Two-electron density-matrix bounds for 1-hydroxybutadiene (C₄H₆O) with its H1–C1–C2–C3 dihedral at 55°, (6e, 5o)

The model geometry is planar Cs, with these bond lengths in Å: C1–C2 1.33; C2–C3 1.44; C3–C4 1.33; C4–O 1.35; C1–H1 1.08; C1–H2 1.08; C2–H3 1.08; C3–H4 1.08; C4–H5 1.08; O–H6 0.97. Angles: C4–C3–C2 123°, C1–C2–C3 124°, O–C4–C3 126°, H4–C3–C2 117°, H3–C2–C3 116°, H5–C4–C3 123°, H1–C1–C2 122°, H2–C1–C2 122°, H6–O–C4 110°. Dihedrals: C4–C3–C2–C1 180°, O–C4–C3–C2 180°, H1–C1–C2–C3 0°, H6–O–C4–C3 0°. From there the two halves turn rigidly about C1–C2, until the dihedral H1–C1–C2–C3 is 55°. H is the Coulomb Hamiltonian of 6 electrons in the 5 natural orbitals of a singlet CASSCF/6-31G solution, with 16 inner orbitals kept full. This finite model is defined by its integrals in double precision, and its lower bounds say nothing about the continuum.

Orbitals (main atomic weights):
1: σ(C–C, C–O, C–H); C4 2s 19%, H5 1s 16%, O 2p 15%
2: π(C2–C3, C3–C4); C3 2p 49%, C4 2p 27%
3: mixed; C1 2p 47%, C2 2p 29%
4: π*(C1–C2); C1 2p 43%, C2 2p 32%
5: π*(C2–C3, C3–C4); C3 2p 43%, C4 2p 32%

The determinant Φ with occupations |22200⟩ lies at −229.6164 hartree. E is H's lowest singlet eigenvalue, in millihartree (mEh) from there, and −E will be called the correlation energy. How closely does each positivity condition bound E, and what does it forbid?

Energy bounds are rounded outwards (lower ones down, upper ones up). The gaps and percentages that follow come from the printed numbers, and are rounded down where marked ≥.

⟨H⟩ is linear in the one- and two-electron density matrices (the moments), so its minimum under conditions that every state obeys is a lower bound, here certified in interval arithmetic. The minimizing moments are called the optimum. With annihilators a, occupations n = a†a and their total N, ⟨B†B⟩ ≥ 0 for any linear combination B of monomials aa (D), a†a† (Q) or a†a (G). For aaa (T1) or a†aa (T2), the three-electron terms cancel in ⟨B†B + BB†⟩ ≥ 0. The moments are spin-invariant, and obey the sum rules ⟨X(N − 6)⟩ = ⟨XS_z⟩ = 0 for X = 1 or a†a. So the 6 electrons form 6 singlet and 9 triplet pairs, and the 4 holes 3 and 3. The 190 distinct moments fill blocks of these sizes.
operators | size
D, Q, spin 0 | 15
D, Q, spin 1 | 10
G, spin 0 | 25
G, spin 1 | 25
T1, spin 1/2 | 40
T1, spin 3/2 | 10
T2, spin 1/2 | 125
T2, spin 3/2 | 50

H couples Φ by V = 102 mEh to a function with occupations |22020⟩ that lies Δ = 336 above it, so those two alone reach about Δ/2 − √(V² + Δ²/4) = −29. Full CI (50 singlet functions) gives a state Ψ with the leading weights |22200⟩ 0.864, |22020⟩ 0.080, |21111⟩ 0.029, |20202⟩ 0.012, |21102⟩ 0.0026, |20022⟩ 0.0026 and occupations 1.999, 1.927, 1.796, 0.205, 0.073. Ψ proves E ≤ −68.7830 and is numerically exact, so a lower bound's gap to that is its own slack. Among cheaper upper bounds, CISD (28 functions) gives −65.5 and CISDT (44 functions) gives −65.6.

In the ladder, Pauli caps each spin orbital at one electron. An eigenvalue is the least value of a condition's mean square over B with coefficients of norm 1, and the last column has those below −10⁻⁵ of the next two conditions, at each optimum.
conditions | E ≥ | gap | gap over −E | seconds | eigenvalues
D | −1282 | 1213.217 | 1764% | 0.01 | Q −2.0, G −6.0
D+Pauli | −835 | 766.217 | 1114% | 0.02 | Q −1.0, G −3.4
DQ | −92.0 | 23.217 | 34% | 0.02 | G −0.23, T1 −0.15
DG | −73.45 | 4.667 | 6.8% | 0.03 | Q −0.031, T1 −0.017
DQG | −70.88 | 2.097 | 3.0% | 0.04 | T1 −0.0071, T2 −0.012
DQG+T1 | −68.8845 | 0.1015 | 0.15% | 0.06 | T2 −0.00045
DQG+T2 | −68.7837 | 0.0007 | 0.0010% | 0.3 | –
DQG+T1+T2 | −68.7837 | 0.0007 | 0.0010% | 0.3 | –

D alone lets orbital 1 [σ(C–C, C–O, C–H)] hold 2.95 electrons, and Pauli closes 37% of the D gap.

The D+Pauli optimum violates Q, for example on orbital 1 [σ(C–C, C–O, C–H)]. For B = a†₁↑a†₁↓, B†B = (1−n₁↑)(1−n₁↓) = 1 − n₁↑ − n₁↓ + n₁↑n₁↓ has the mean 0.001 in Ψ, but −0.947 in that optimum. In all, Q closes 97% of the D+Pauli gap. Imposing this inequality alone gives E ≥ −731, or 14% of the gain from Q.

The DQ optimum violates G, for example on orbitals 2 [π(C2–C3, C3–C4)], 3 [mixed], 4 [π*(C1–C2)] and 5 [π*(C2–C3, C3–C4)]. Take B₁ = a†₄↑a₃↑, B₂ = a†₃↓a₄↓ and B₃ = a†₂↑a₅↑.
rounded mean of | Ψ | DQ
B₁†B₁ = n₃↑(1−n₄↑) = n₃↑ − n₃↑n₄↑ | 0.884 | 0.861
B₂†B₂ = (1−n₃↓)n₄↓ = n₄↓ − n₃↓n₄↓ | 0.089 | 0.129
B₃†B₃ = (1−n₂↑)n₅↑ = n₅↑ − n₂↑n₅↑ | 0.023 | 0.076
B₁†B₂ = a†₃↑a₄↑a†₃↓a₄↓ = a†₃↑a†₃↓a₄↓a₄↑ | −0.268 | −0.318
B₁†B₃ = a†₃↑a₄↑a†₂↑a₅↑ = −a†₂↑a†₃↑a₅↑a₄↑ | −0.033 | −0.236
B₂†B₃ = a†₄↓a₃↓a†₂↑a₅↑ = −a†₂↑a†₄↓a₅↑a₃↓ | 0.013 | 0.010
For B = B₁ + 2B₂ + 2B₃, the last column gives ⟨B†B⟩ = 0.861 + 4×0.129 + 4×0.076 − 4×0.318 − 4×0.236 + 8×0.010 = −0.455, against 0.232 in Ψ. In all, G closes 91% of the DQ gap. Imposing this 3×3 block alone gives E ≥ −89.3, or 13% of the gain from G. All of G on these 4 orbitals gives E ≥ −71.96, or 95% of that gain.

The DG optimum violates Q, for example on orbitals 1 [σ(C–C, C–O, C–H)], 3 [mixed] and 4 [π*(C1–C2)]. Take B₁ = a†₄↑a†₄↓, B₂ = a†₃↑a†₃↓ and B₃ = a†₁↑a†₁↓.
rounded mean of | Ψ | DG
B₁†B₁ = (1−n₄↑)(1−n₄↓) = 1 − n₄↑ − n₄↓ + n₄↑n₄↓ | 0.881 | 0.888
B₂†B₂ = (1−n₃↑)(1−n₃↓) = 1 − n₃↑ − n₃↓ + n₃↑n₃↓ | 0.086 | 0.088
B₃†B₃ = (1−n₁↑)(1−n₁↓) = 1 − n₁↑ − n₁↓ + n₁↑n₁↓ | 0.001 | 0.002
B₁†B₂ = a₄↓a₄↑a†₃↑a†₃↓ = a†₃↑a†₃↓a₄↓a₄↑ | −0.268 | −0.275
B₁†B₃ = a₄↓a₄↑a†₁↑a†₁↓ = a†₁↑a†₁↓a₄↓a₄↑ | −0.008 | −0.036
B₂†B₃ = a₃↓a₃↑a†₁↑a†₁↓ = a†₁↑a†₁↓a₃↓a₃↑ | 0.003 | −0.007
For B = B₁ + 3B₂ + 3B₃, the last column gives ⟨B†B⟩ = 0.888 + 9×0.088 + 9×0.002 − 6×0.275 − 6×0.036 − 18×0.007 = −0.294, against 0.062 in Ψ. In all, Q closes 55% of the DG gap. Imposing this 3×3 block alone gives E ≥ −73.33, or 4.7% of the gain from Q. All of Q on these 3 orbitals gives E ≥ −73.30, or 5.8% of that gain.

The DQG optimum violates T1, for example on orbitals 2 [π(C2–C3, C3–C4)], 3 [mixed] and 5 [π*(C2–C3, C3–C4)]. Take B₁ = a₅↑a₃↓a₃↑, B₂ = a₅↑a₂↓a₂↑ and B₃ = a₅↓a₃↑a₂↑ (braces are anticommutators).
rounded mean of | Ψ | DQG
{B₁†, B₁} = n₃↑n₃↓n₅↑ + (1−n₃↑)(1−n₃↓)(1−n₅↑) = 1 − n₃↑ − n₃↓ − n₅↑ + n₃↑n₃↓ + n₃↑n₅↑ + n₃↓n₅↑ | 0.0944 | 0.0936
{B₂†, B₂} = n₂↑n₂↓n₅↑ + (1−n₂↑)(1−n₂↓)(1−n₅↑) | 0.0065 | 0.0052
{B₃†, B₃} = n₂↑n₃↑n₅↓ + (1−n₂↑)(1−n₃↑)(1−n₅↓) | 0.0026 | 0.0018
{B₁†, B₂} = [n₅↑ + (1−n₅↑)]a†₃↑a†₃↓a₂↓a₂↑ = a†₃↑a†₃↓a₂↓a₂↑ | 0.0168 | 0.0238
{B₁†, B₃} = −[n₃↑ + (1−n₃↑)]a†₃↓a†₅↑a₅↓a₂↑ = −a†₃↓a†₅↑a₅↓a₂↑ | −0.0020 | −0.0030
{B₂†, B₃} = [n₂↑ + (1−n₂↑)]a†₂↓a†₅↑a₅↓a₃↑ = a†₂↓a†₅↑a₅↓a₃↑ | 0.0020 | 0.0030
For B = B₁ − 3B₂ + 2B₃, the last column gives ⟨B†B + BB†⟩ = 0.0936 + 9×0.0052 + 4×0.0018 − 6×0.0238 − 4×0.0030 − 12×0.0030 = −0.0432, against 0.0305 in Ψ. In all, T1 closes 95% of the DQG gap. Imposing this 3×3 block alone gives E ≥ −70.608, or 14% of the gain from T1. All of T1 on these 3 orbitals gives E ≥ −70.398, or 24% of that gain.

The DQG optimum violates T2, for example on orbitals 2 [π(C2–C3, C3–C4)], 3 [mixed], 4 [π*(C1–C2)] and 5 [π*(C2–C3, C3–C4)]. Take B₁ = a†₃↓a₄↑a₂↑, B₂ = a†₂↓a₄↑a₃↑ and B₃ = a†₅↓a₅↑a₄↑.
rounded mean of | Ψ | DQG
{B₁†, B₁} = n₂↑(1−n₃↓)n₄↑ + (1−n₂↑)n₃↓(1−n₄↑) = n₃↓ − n₂↑n₃↓ + n₂↑n₄↑ − n₃↓n₄↑ | 0.0941 | 0.0932
{B₂†, B₂} = (1−n₂↓)n₃↑n₄↑ + n₂↓(1−n₃↑)(1−n₄↑) | 0.0062 | 0.0050
{B₃†, B₃} = n₄↑n₅↑(1−n₅↓) + (1−n₄↑)(1−n₅↑)n₅↓ | 0.0023 | 0.0015
{B₁†, B₂} = −[n₄↑ + (1−n₄↑)]a†₂↑a†₂↓a₃↓a₃↑ = −a†₂↑a†₂↓a₃↓a₃↑ | −0.0168 | −0.0238
{B₁†, B₃} = −[n₄↑ + (1−n₄↑)]a†₂↑a†₅↓a₅↑a₃↓ = −a†₂↑a†₅↓a₅↑a₃↓ | −0.0020 | −0.0030
{B₂†, B₃} = −[n₄↑ + (1−n₄↑)]a†₃↑a†₅↓a₅↑a₂↓ = −a†₃↑a†₅↓a₅↑a₂↓ | −0.0020 | −0.0030
For B = B₁ + 3B₂ + 2B₃, the last column gives ⟨B†B + BB†⟩ = 0.0932 + 9×0.0050 + 4×0.0015 − 6×0.0238 − 4×0.0030 − 12×0.0030 = −0.0466, against 0.0263 in Ψ. In all, T2 closes 99.97% of the DQG gap. Imposing this 3×3 block alone gives E ≥ −70.570, or 15% of the gain from T2. All of T2 on these 4 orbitals gives E ≥ −68.8837, or 95% of that gain.

The DQG+T1 optimum violates T2, for example on orbitals 1 [σ(C–C, C–O, C–H)], 3 [mixed] and 4 [π*(C1–C2)]. Take B₁ = a†₁↓a₃↑a₁↑ and B₂ = a†₁↓a₄↑a₁↑.
rounded mean of | Ψ | DQG+T1
{B₁†, B₁} = n₁↑(1−n₁↓)n₃↑ + (1−n₁↑)n₁↓(1−n₃↑) = n₁↓ − n₁↑n₁↓ + n₁↑n₃↑ − n₁↓n₃↑ | 0.00002 | 0.00000
{B₂†, B₂} = n₁↑(1−n₁↓)n₄↑ + (1−n₁↑)n₁↓(1−n₄↑) | 0.00001 | −0.00001
{B₁†, B₂} = [n₁↑(1−n₁↓) − (1−n₁↑)n₁↓]a†₃↑a₄↑ = (n₁↑ − n₁↓)a†₃↑a₄↑ | 0.00000 | −0.00005
The last column's −0.00001 for B₂ is already impossible, and the cross term makes it worse. For B = B₁ + B₂, ⟨B†B + BB†⟩ = 0.00000 − 0.00001 − 2×0.00005 = −0.00011, against 0.00003 in Ψ. In all, T2 closes 99.3% of the DQG+T1 gap. Imposing this 2×2 block alone gives E ≥ −68.8824, or 2.1% of the gain from T2. All of T2 on these 3 orbitals gives E ≥ −68.8823, or 2.2% of that gain.

The optima's moments, here and above, are uncertified. In this selection, n with no arrow counts both spins, and S is an orbital's spin.
rounded mean of | Ψ | DQG+T1+T2 | DQG+T1 | DQG | DQ
n₁ | 1.999 | 1.999 | 1.999 | 1.999 | 1.998
n₂ | 1.927 | 1.927 | 1.927 | 1.923 | 1.840
n₃ | 1.796 | 1.796 | 1.795 | 1.794 | 1.733
n₄ | 0.205 | 0.205 | 0.205 | 0.208 | 0.269
n₅ | 0.073 | 0.073 | 0.073 | 0.076 | 0.161
a†₄↑a†₄↓a₃↓a₃↑ | −0.268 | −0.268 | −0.268 | −0.274 | −0.318
a†₅↑a†₅↓a₂↓a₂↑ | −0.118 | −0.118 | −0.119 | −0.136 | −0.240
a†₄↑a†₄↓a₂↓a₂↑ | −0.048 | −0.048 | −0.047 | −0.065 | −0.017
S₄·S₅ | −0.021 | −0.021 | −0.021 | −0.016 | 0.001
S₂·S₃ | −0.021 | −0.021 | −0.021 | −0.016 | 0.003

So −68.7837 ≤ E ≤ −68.7830. CISD provably holds at least 65.5/70.88 ≥ 92.4% of the correlation energy by DQG, and 65.5/68.7837 ≥ 95.2% by DQG+T1+T2.